Bazley's bounds for Hooke's atom

Two electrons in ℝ³ have H = ½(p₁² + p₂² + r₁² + r₂²) + V in oscillator units, with V = 0.8/r at distance r. In atomic units that is ω = 25/16. E is the lowest level with relative angular momentum 3 (a triplet) and an unexcited centre of mass.

Bounds are rounded outwards (lower ones down, upper ones up). Gaps and other percentages come from the printed numbers.

Write the state as f(r) times the free r³ exp(−r²/4). On f, H = 6 + K + V, and means ⟨…⟩ have the weight r⁸ exp(−r²/2). Here Krᵏ = k rᵏ − k(k + 7) rᵏ⁻², so Kr² = −18 + 2r² and Kr⁴ = −44r² + 4r⁴. ⟨Krᵏ⟩ = 0 and ⟨r⟩ = μ = (128/35)√(2/π) ≈ 2.917978 give ⟨r⁻¹⟩ = (1/8)μ, ⟨r²⟩ = 9, ⟨r³⟩ = 10μ, ⟨r⁴⟩ = 99, ⟨r⁵⟩ = 120μ, ⟨r⁶⟩ = 1287, ⟨r⁷⟩ = 1680μ, ⟨r⁸⟩ = 19305 and ⟨r⁹⟩ = 26880μ.

K has eigenfunctions f₀ = 1, f₁ = 1 − (1/9)r² and f₂ = 1 − (2/9)r² + (1/99)r⁴, at 0, 2 and 4, and ⟨f₁²⟩ = ⟨1 − (2/9)r² + (1/81)r⁴⟩ = 1 − 2 + 11/9 = 2/9 and ⟨f₂²⟩ = ⟨1 − (4/9)r² + (62/891)r⁴ − (4/891)r⁶ + (1/9801)r⁸⟩ = 1 − 4 + 62/9 − 52/9 + 65/33 = 8/99. If P projects on the first n, Schwarz's inequality gives Bazley's V ≥ P(PV⁻¹P)⁻¹P. K plus this smaller operator is an n × n matrix with all other levels untouched, so its levels are lower bounds. V⁻¹ = r/0.8 needs
⟨f₀|r|f₀⟩ = ⟨r⟩ = μ
⟨f₀|r|f₁⟩ = ⟨r − (1/9)r³⟩ = μ − (10/9)μ = −(1/9)μ
⟨f₁|r|f₁⟩ = ⟨r − (2/9)r³ + (1/81)r⁵⟩ = μ − (20/9)μ + (40/27)μ = (7/27)μ
⟨f₀|r|f₂⟩ = ⟨r − (2/9)r³ + (1/99)r⁵⟩ = μ − (20/9)μ + (40/33)μ = −(1/99)μ
⟨f₁|r|f₂⟩ = ⟨r − (1/3)r³ + (31/891)r⁵ − (1/891)r⁷⟩ = μ − (10/3)μ + (1240/297)μ − (560/297)μ = −(13/297)μ
⟨f₂|r|f₂⟩ = ⟨r − (4/9)r³ + (62/891)r⁵ − (4/891)r⁷ + (1/9801)r⁹⟩ = μ − (40/9)μ + (2480/297)μ − (2240/297)μ + (8960/3267)μ = (347/3267)μ.
Normalized, V⁻¹ ≈ [[3.647, −0.8597, −0.1296], [−0.8597, 4.255, −1.191], [−0.1296, −1.191, 4.794]], which is inverted before rounding.
n = 1 gives the level 0.8/(μ) ≈ 0.274 < 2, so E − 6 ≥ 0.274.
For n = 2, inverting and adding K gives [[0.288, 0.058], [0.058, 2.247]], with lowest eigenvalue 1.2675 − √(0.9795² + 0.058²) ≈ 0.286 < 4, so E − 6 ≥ 0.286.
For n = 3, inverting and adding K gives [[0.2904, 0.0654, 0.0241], [0.0654, 2.2673, 0.0682], [0.0241, 0.0682, 4.2262]], with lowest eigenvalue 0.288 < 6, so E − 6 ≥ 0.288.

From above, ⟨1/r − (1/9)r⟩ = (1/8)μ − (1/9)μ = (1/72)μ and ⟨1/r − (2/9)r + (1/81)r³⟩ = (1/8)μ − (2/9)μ + (10/81)μ = (17/648)μ give the Ritz matrix [[0.2918, 0.0688], [0.0688, 2.2756]], with lowest eigenvalue 1.2837 − √(0.9919² + 0.0688²) ≈ 0.289. Here are the bounds on E − 6, with gaps relative to V's shift of this level, about 0.289.
n | lower | upper | gap
1 | 0.274 | 0.292 | 6.2%
2 | 0.2861 | 0.2895 | 1.2%
4 | 0.28872 | 0.28918 | 0.16%
8 | 0.289111 | 0.289158 | 0.016%
16 | 0.2891526 | 0.2891566 | 0.0014%
32 | 0.28915622 | 0.28915651 | 0.00010%
The last step divides the gap by 0.0014/0.00010 ≈ 14 ≈ 2^3.8, and 97% of the rest is the lower bound's, measured from the middle of the final enclosure. Even functions miss the cusp f′(0)/f(0) = 1/10. Inner projections and Rayleigh–Ritz on 6 powers of r, odd ones included (20 ms), give 0.28915650092 ≤ E − 6 ≤ 0.28915650172. Altogether 6.28915650092 ≤ E ≤ 6.28915650172.